Certified bond orders and spin densities of a C₁₂H₁₂ non-Kekulé diradical with one octagon in the Hubbard model

The molecule is C₁₂H₁₂, with the SMILES [CH2]C1=CC=C(C=C)C=CC([CH2])=C1. Its 12 carbons, numbered in that order, have one π orbital each, and the 12 bonds are 1–2–…–7, 8–9–10–11, 2–12, 5–8 and 10–12. The Hamiltonian is H = −t Σ hᵢⱼ + U Σ nᵢ↑nᵢ↓, where hᵢⱼ = Σσ (c†ᵢσ cⱼσ + h.c.) hops along a bond. Here t = 1 and U = 4, so energies are in units of t.

Consider the lowest state of this finite lattice model with 12 π electrons and total spin S = Sᶻ = 1, or the equal mixture if there are several. We bound its expectation values of 12 local operators X, such as h₆₇, Sᶻ₁, n₁↑n₁↓ and S₆·S₇. A bond's order is ⟨hᵢⱼ⟩/2.

Bounds are rounded outwards (lower ones down, upper ones up, after a tiny safety margin that can shift even round values). Ratios and percentages come from the printed numbers.

The Hückel levels are ±2.205, ±1.804, ±1.618, ±0.941, ±0.618 and 0 (twice), so 12 free electrons leave an open shell, with two in the two orbitals at 0. A Lanczos vector of spin 1 over 627,264 determinants shows that the lowest triplet has ⟨H⟩ ≤ −6.6413, against −5.5401 for the best determinant found, a correlation energy of 1.1012. So that triplet's ⟨X⟩ lies between the least and greatest values over all moments that obey its ceiling on ⟨H⟩, make ⟨A†B⟩ a positive semidefinite matrix, and have ⟨A†Z⟩ = 0 for Z = Σnᵢ − 12 and the total Sᶻ − 1 and S⁺. They are also invariant under particle–hole conjugation and the symmetry (1↔11, 2↔10, 3↔9, 4↔8). A and B run over 1, cᵢσ, nᵢ, nᵢ↑nᵢ↓, cᵢ↑cᵢ↓ and the spins Sᵢ and the families below, together with adjoints, spin-rotated images and i ↔ j.

level | added | moments | ⟨H⟩ ≥ | room under the ceiling | room/correlation energy | seconds for all X
1 | nᵢ↓cᵢ↑ on the 12 atoms | 426 | −7.5928 | 0.9515 | 86% | 4.0
2 | Sᶻᵢcⱼ↑ + S⁻ᵢcⱼ↓ on the 12 bonds | 822 | −7.0367 | 0.3954 | 36% | 15
3 | Sᶻᵢcₖ↑ + S⁻ᵢcₖ↓ on the 15 pairs i, k two bonds apart | 1663 | −6.8852 | 0.2439 | 22% | 82
4 | stationarity conditions, ⟨[H, A†B]⟩ = 0, true of any eigenstate, for A and B of the form cᵢ↑ or nᵢ↓cᵢ↑ | 1764 | −6.8831 | 0.2418 | 22% | 110

Each end of each interval on ⟨X⟩ has its own verified certificate.

X | free electrons | level 1 | level 2 | level 3 | level 4 | symmetry-averaged trial state
h₁₂ | 1.416 | [−0.03, 1.75] | [0.32, 1.55] | [0.467, 1.454] | [0.543, 1.362] | 1.052
h₂₃ | 0.863 | [−0.01, 1.61] | [0.25, 1.36] | [0.347, 1.230] | [0.422, 1.133] | 0.734
h₂,₁₂ | 1.042 | [−0.04, 1.39] | [0.25, 1.29] | [0.384, 1.228] | [0.481, 1.167] | 0.836
h₃₄ | 1.492 | [0.07, 1.76] | [0.46, 1.59] | [0.643, 1.518] | [0.689, 1.468] | 1.104
h₆₇ | 1.693 | [−0.35, 1.99] | [0.15, 1.86] | [0.458, 1.778] | [0.550, 1.745] | 1.266
h₆₇ − h₂₃ | 0.830 | [−1.44, 1.61] | [−0.78, 1.29] | [−0.414, 1.168] | [−0.266, 1.079] | 0.532
Sᶻ₁ | 0.179 | [−0.31, 0.51] | [−0.15, 0.49] | [−0.048, 0.469] | [−0.035, 0.457] | 0.294
Sᶻ₂ | 0.000 | [−0.30, 0.38] | [−0.28, 0.26] | [−0.273, 0.174] | [−0.260, 0.144] | −0.134
n₁↑n₁↓ | 0.218 | [−0.01, 0.21] | [0.007, 0.139] | [0.015, 0.122] | [0.026, 0.112] | 0.061
n₂↑n₂↓ | 0.250 | [0.02, 0.28] | [0.055, 0.199] | [0.067, 0.182] | [0.076, 0.177] | 0.121
S₅·S₆ | −0.087 | [−0.73, 0.73] | [−0.61, 0.18] | [−0.519, 0.117] | [−0.494, 0.111] | −0.183
S₆·S₇ | −0.269 | [−0.75, 0.75] | [−0.71, 0.12] | [−0.688, −0.066] | [−0.621, −0.074] | −0.520

Level 1 proves that the interaction lowers ⟨n₁↑n₁↓⟩. No level proves that bond 6–7 has a higher order than 2–3, that the interaction lowers ⟨S₆·S₇⟩ or that the spin density on atom 2 is negative, as in the trial state. Subtracting level 4's intervals of h₆₇ and h₂₃ would give [−0.583, 1.323], 1.42 times as wide as bounding the difference itself. Stationarity narrows the intervals by 5% for Sᶻ₁ up to 20% for n₁↑n₁↓.

A worse trial state raises the ceiling. At level 3 the interval for h₂₃ then grows like this:

ceiling raised by | room | interval | width/√room
0 | 0.2439 | [0.347, 1.230] | 1.8
0.2 | 0.4439 | [0.194, 1.371] | 1.8
0.7 | 0.9439 | [−0.077, 1.598] | 1.7
4 | 4.2439 | [−1.042, 1.999] | 1.5

From the first row to the third, the width goes as the room to the power 0.47, near the ½ expected if the least energy at fixed ⟨X⟩ is quadratic in ⟨X⟩.